Stretching zero-point energy of 2-methylbut-3-yn-2-ol

Consider the 8 bonds to hydrogen of 2-methylbut-3-yn-2-ol (SMILES C#CC(C)(C)O), with the dihedral C(also bonded to C)–C–O–H near 55°, leaving out all other motion: 1 is C–H (1.101 Å, a = 1.93 Å⁻¹); 2 is C–H (1.101 Å, a = 1.93 Å⁻¹); 3 is C–H (1.102 Å, a = 1.94 Å⁻¹); 4 is C–H (1.099 Å, a = 1.92 Å⁻¹); 5 is C–H (1.101 Å, a = 1.93 Å⁻¹); 6 is C–H (1.100 Å, a = 1.92 Å⁻¹); 7 is C–H (1.074 Å, a = 1.87 Å⁻¹); 8 is O–H (0.967 Å, a = 2.35 Å⁻¹). With Δrᵢ a bond's extension and aᵢ its Morse parameter, let xᵢ = aᵢΔrᵢ ∈ ℝ, pᵢ = −i∂/∂xᵢ and yᵢ = 1 − exp(−xᵢ). Wilson's kinetic matrix and B3LYP/def2-SVP force constants, rounded and without couplings under 0.4%, give symmetric matrices g and f. In cm⁻¹, H = p·gp + y·fy, with

p·gp = 67.5(p₁² + p₂² + p₅²) + 68.2p₃² + 66.8(p₄² + p₆²) + 63.4p₇² + 98.2p₈² − 3.4(p₁p₂ + p₄p₆ + p₅p₆) − 3.2p₁p₃ − 3.3(p₂p₃ + p₄p₅),
y·fy = 36000y₁² + 35900(y₂² + y₅²) + 35200y₃² + 36700y₄² + 36600y₆² + 46300y₇² + 37100y₈².

Bound its lowest eigenvalue E. All claims are about this model, not about experiment.

Bounds, including any figure marked "at least", are rounded outwards (lower ones down, upper ones up); within lower bounds, ε and d·η/2 are rounded up, and the bonds' energies down. The percentages below come from the printed numbers.

Uncoupled, each bond would be a Morse oscillator with energy √(gᵢᵢfᵢᵢ) − gᵢᵢ/4, in all 1541.971 + 1539.804 + 1532.350 + 1549.046 + 1539.804 + 1546.911 + 1697.457 + 1884.172 = 12831.515. Since |2gᵢⱼpᵢpⱼ| ≤ ε(gᵢᵢpᵢ² + gⱼⱼpⱼ²) for ε = |gᵢⱼ|/√(gᵢᵢgⱼⱼ), and likewise for f, paying for the cross terms leaves the shares (0.95, 0.949, 0.951, 0.949, 0.949, 0.948, 1, 1) of the gᵢᵢ and (1, 1, 1, 1, 1, 1, 1, 1) of the fᵢᵢ. So E ≥ 1503.34 + 1500.45 + 1494.74 + 1509.44 + 1500.45 + 1506.58 + 1697.45 + 1884.17 = 12596.62, and with one quantum in bond 3 the next level is at least 15488.83.

Completing a square with any vector field F(x) gives p·gp ≥ div F − F·g⁻¹F. Take F = N(y − η) for a matrix N with diagonal d, so that div F = Σdᵢ(1 − yᵢ), and put η = f⁻¹d/2. What remains is a quadratic form, and

E ≥ tr N − d·η/2 whenever f − Nᵀg⁻¹N ⪰ 0.

For N = diag(1520.4, 1517.7, 1511.7, 1526.1, 1517.2, 1523.4, 1713.3, 1908.7) that matrix has the pivots 1710, 1280, 2.62, 1790, 1330, 6.74, 0.365, 0.859, and E ≥ 12738.5 − 136.48. The choice N = √(gf) makes the matrix vanish. Its trace is half the sum of the harmonic frequencies 3032.8, 3044.1, 3141.1, 3154.6, 3157.5, 3169.0, 3426.6, 3817.4, which before their rounding is at least 12971.539. It has d = (1558.61, 1556.44, 1549.17, 1565.50, 1556.43, 1563.36, 1713.31, 1908.72) and η = (0.0216, 0.0217, 0.0220, 0.0213, 0.0217, 0.0214, 0.0185, 0.0257), whose unrounded values give d·η/2 ≤ 141.444.

From above, take the product of exp(−bᵢ(1 − mᵢ)xᵢ + bᵢyᵢ), with b = (23.09, 23.06, 22.72, 23.44, 23.06, 23.41, 27.02, 19.44) and means ⟨y⟩ = m = (0.0217, 0.0217, 0.022, 0.0213, 0.0217, 0.0214, 0.0185, 0.0257). Its energy is 6344.90 (kinetic) + 6345.05 (variances) + 141.56 (m·fm). Ritz's method multiplies it by polynomials in y. Each distance below is to the best opposite bound, 12830.106397 or 12830.106398, relative to the anharmonic correction 141.444.

method | bound | distance | time
N diagonal | ≥ 12602.02 | 161% | 30 ms
N on bonds that meet (20 entries) | ≥ 12830.095 | 0.0081% | 40 ms
N full (64 entries) | ≥ 12830.095 | 0.0081% | 10 ms
degree 0 (1 function) | ≤ 12831.6 | 1.1% | 50 ms
degree 2 (45 functions) | ≤ 12830.128 | 0.015% | 70 ms
degree 4 (495 functions) | ≤ 12830.106432 | 2.5×10⁻⁵% | 90 ms
degree 6 (3003 functions) | ≤ 12830.106398 | 7.1×10⁻⁷% | 200 ms

Temple's inequality, with the variance 0.002049 at degree 6 and the next level's bound 15488.83, gives E ≥ 12830.106397. That beats the full N. So 12830.106397 ≤ E ≤ 12830.106398 for 2-methylbut-3-yn-2-ol, and the uncoupled value is too high by at least 1.4.

Forcing some entries of N to zero, and maximizing its trace again, shows what the 5 kinds of pair with the largest |NᵢⱼNⱼᵢ| are worth; the loss is the fall in the lower bound. Couplings are relative to the geometric mean of the diagonal, and the correlation of the y's is the Ritz state's.

pairs | bonds | in g | in f | correlation | loss
(4,6) | C–H, C–H | −0.025 | 0 | −0.013 | 39
(5,6) | C–H, C–H | −0.025 | 0 | −0.013 | 39
(1,2) | C–H, C–H | −0.025 | 0 | −0.013 | 39
(4,5) | C–H, C–H | −0.025 | 0 | −0.012 | 38
(2,3) | C–H, C–H | −0.024 | 0 | −0.012 | 37

For other masses, recalculate the full N, and the Ritz value at degree 6 with b and m adapted to the new g. A deuteron on bond 1 makes g₁₁ = 36.37 and 12423.020 ≤ E ≤ 12423.033. A deuteron on bond 2 makes g₂₂ = 36.37 and 12423.589 ≤ E ≤ 12423.601. A deuteron on bond 3 makes g₃₃ = 36.75 and 12425.666 ≤ E ≤ 12425.679. A deuteron on bond 4 makes g₄₄ = 35.99 and 12421.044 ≤ E ≤ 12421.057. A deuteron on bond 5 makes g₅₅ = 36.37 and 12423.583 ≤ E ≤ 12423.596. A deuteron on bond 6 makes g₆₆ = 35.99 and 12421.604 ≤ E ≤ 12421.617. A deuteron on bond 7 makes g₇₇ = 34.18 and 12382.082 ≤ E ≤ 12382.093. A deuteron on bond 8 makes g₈₈ = 52.05 and 12322.535 ≤ E ≤ 12322.546. In this model deuterium therefore prefers bond 8 (O–H), by at least 59 cm⁻¹.

Gaps and ratios use the printed bounds unless stated. Intermediate decimals and uncertified values are each rounded from full precision. The final lower bound is from Temple's inequality.